Closed-walk bounds for the Γ-matrix Kitaev model on the floret pentagonal lattice, K = (1, 1, 1)

Eight-level systems, each with seven anticommuting Hermitian matrices Γ that square to 1, sit on the infinite floret pentagonal lattice (the dual of the tiling 3⁴.6). Its 2D cell has nine sites (A, B1 to B6, C1, C2), and B2(0,−1) is B2 shifted by (0,−1) cells. Each cell's 15 bonds form three symmetry classes:
class 1, K₁ = 1: A–B1, A–B2(0,−1), A–B3, A–B4, A–B5(1,0), A–B6 (making six-arm stars)
class 2, K₂ = 1: B1–B2, B3–B4(−1,−1), B5–B6 (making dimers)
class 3, K₃ = 1: B1–C1, B2–C2, B3–C1(0,−1), B4–C2, B5–C1, B6–C2(−1,−1) (making three-arm stars)
A site uses a different Γ for each of its bonds in H = Σ K ΓᵢΓⱼ. Bound the ground-state energy per site, e, without assuming a flux sector.

Bounds are rounded outwards (lower ones down, upper ones up), and any percentage after “over” down. Gaps come from the printed bounds.

Kitaev's mapping turns H into free Majorana fermions with conserved bond signs uᵢⱼ = −uⱼᵢ = ±1. For the best signs, e = −⟨|ε|⟩/2, averaged over the eigenvalues ε of Mᵢⱼ = iKuᵢⱼ. Row sums show |ε| ≤ 6. The moments μₙ = ⟨εⁿ⟩ count closed walks, and odd loops cancel against their reverses. Let w₁, w₂, w₃, w₄, w₅ be the mean product of iu around these loops, from −1 (π flux) to 1:
w₁: A–B4–C2–B2–B1–C1–B5–B6, six octagons a cell
w₂: A–B1–B2–A(0,1)–B3(0,1)–C1–B5–B6, six octagons a cell
w₃: A–B1–C1–B3(0,1)–A(0,1)–B2–C2–B4, three octagons a cell
w₄: A–B4–C2–B6(1,1)–A(1,1)–B2(1,0)–B1(1,0)–A(1,0)–B6(1,0)–B5(1,0), six decagons a cell
w₅: A–B4–C2–B6(1,1)–B5(1,1)–A(0,1)–B3(0,1)–C1–B5–B6, three decagons a cell
With ΣK² = 6 at A, 3 at B1 and 3 at C1,
  μ₂ = 10/3
  μ₄ = 62/3
  μ₆ = 470/3
  μ₈ = 3910/3 + (32/3)w₁ + (32/3)w₂ + (16/3)w₃
  μ₁₀ = 11380 + 240w₁ + 280w₂ + 140w₃ + (40/3)w₄ + (20/3)w₅
  μ₁₂ = 102186 + 3696w₁ + 4896w₂ + 2424w₃ + 464w₄ + 208w₅ + (424/3)v
where −1 ≤ v ≤ 1 averages the 53 further loops a cell that 12 steps can trace.

Cauchy–Schwarz gives e ≥ −√μ₂/2 ≥ −0.9129. An even polynomial that touches t = |ε| from above at 1 and 3 uses more:
  171 + 235t² − 23t⁴ + t⁶ − 384t = (t − 1)²(t − 3)²(19 + 8t + t²) ≥ 0.
Averaging gives 384⟨|ε|⟩ ≤ 1907/3 for any flux. So e ≥ −1907/2304 > −0.8277.

For a trial sector, take u = 1 along each bond as listed, but −1 on B1–C1, B3–C1(0,−1), A(0,1)–B6(0,1) and B3(0,1)–B4(−1,0), repeated by (1,2) and (1,0). Then w₁ = −1, w₂ = −1, w₃ = −1, w₄ = 1 and w₅ = 1, and this sector has μ₄ = 62/3 and μ₆ = 470/3. Hölder's inequality gives e ≤ −√(μ₂³/μ₄)/2 ≤ −0.6693, and polynomials under |ε| of degree 8, 12, 16 and 60 give −0.7636, −0.7862, −0.7946 and −0.8064. An uncertified band sum is −0.8064.

Any even polynomial above |ε| on [0, 6] bounds e from below once every loop is given its worst flux. A linear program picks one of each degree, and Sturm's theorem checks it. An entry keeps the bound of an earlier polynomial, of the same or a lower degree, where that is higher. The last two columns describe the uncertified optimum, and like the gap they use the loop relations.
degree | loop types | e ≥ | with loop relations | relative gap to −0.8064 | touches at t | w₁, w₂, w₃, w₄
2 | 0 | −0.9129 | −0.9129 | 13% | 1.8 | –
4 | 0 | −0.8908 | −0.8908 | 10% | 1.7, 6.0 | –
6 | 0 | −0.8242 | −0.8242 | 2.2% | 1.1, 2.8 | –
8 | 3 | −0.8227 | −0.8227 | 2.0% | 1.1, 2.8, 6.0 | −1, −1, −1
10 | 5 | −0.8124 | −0.8124 | 0.74% | 0.9, 2.0, 2.9 | −1, −1, −1, 1
12 | 15 | −0.8124 | −0.8120 | 0.69% | 0.9, 1.9, 2.9, 6.0 | −1, −1, −1, 1
14 | 51 | −0.8115 | −0.8089 | 0.31% | 0.7, 1.6, 2.5, 3.0 | −1, −1, −1, 1
16 | 169 | −0.8115 | −0.8087 | 0.29% | 0.7, 1.5, 2.5, 3.0 | −1, −1, −1, 1
The 5091 loop relations at degree 16 are among the linear inequalities that follow when two loops' signs fix that of a third.

The best lower bound is the table's entry for degree 16 with loop relations, from a separate polynomial that isn't printed. So −0.8087 ≤ e ≤ −0.8064. At degree 16 with the loop relations, w₁ ≥ −0.59 would force e ≥ −0.8063, so over 79% of those octagons have π flux; and w₂ ≥ −0.32 would force e ≥ −0.8062, so over 66% of those octagons have π flux; and w₃ ≥ −0.32 would force e ≥ −0.8062, so over 66% of those octagons have π flux. Only w₁, w₂ and w₃ were tested in this way.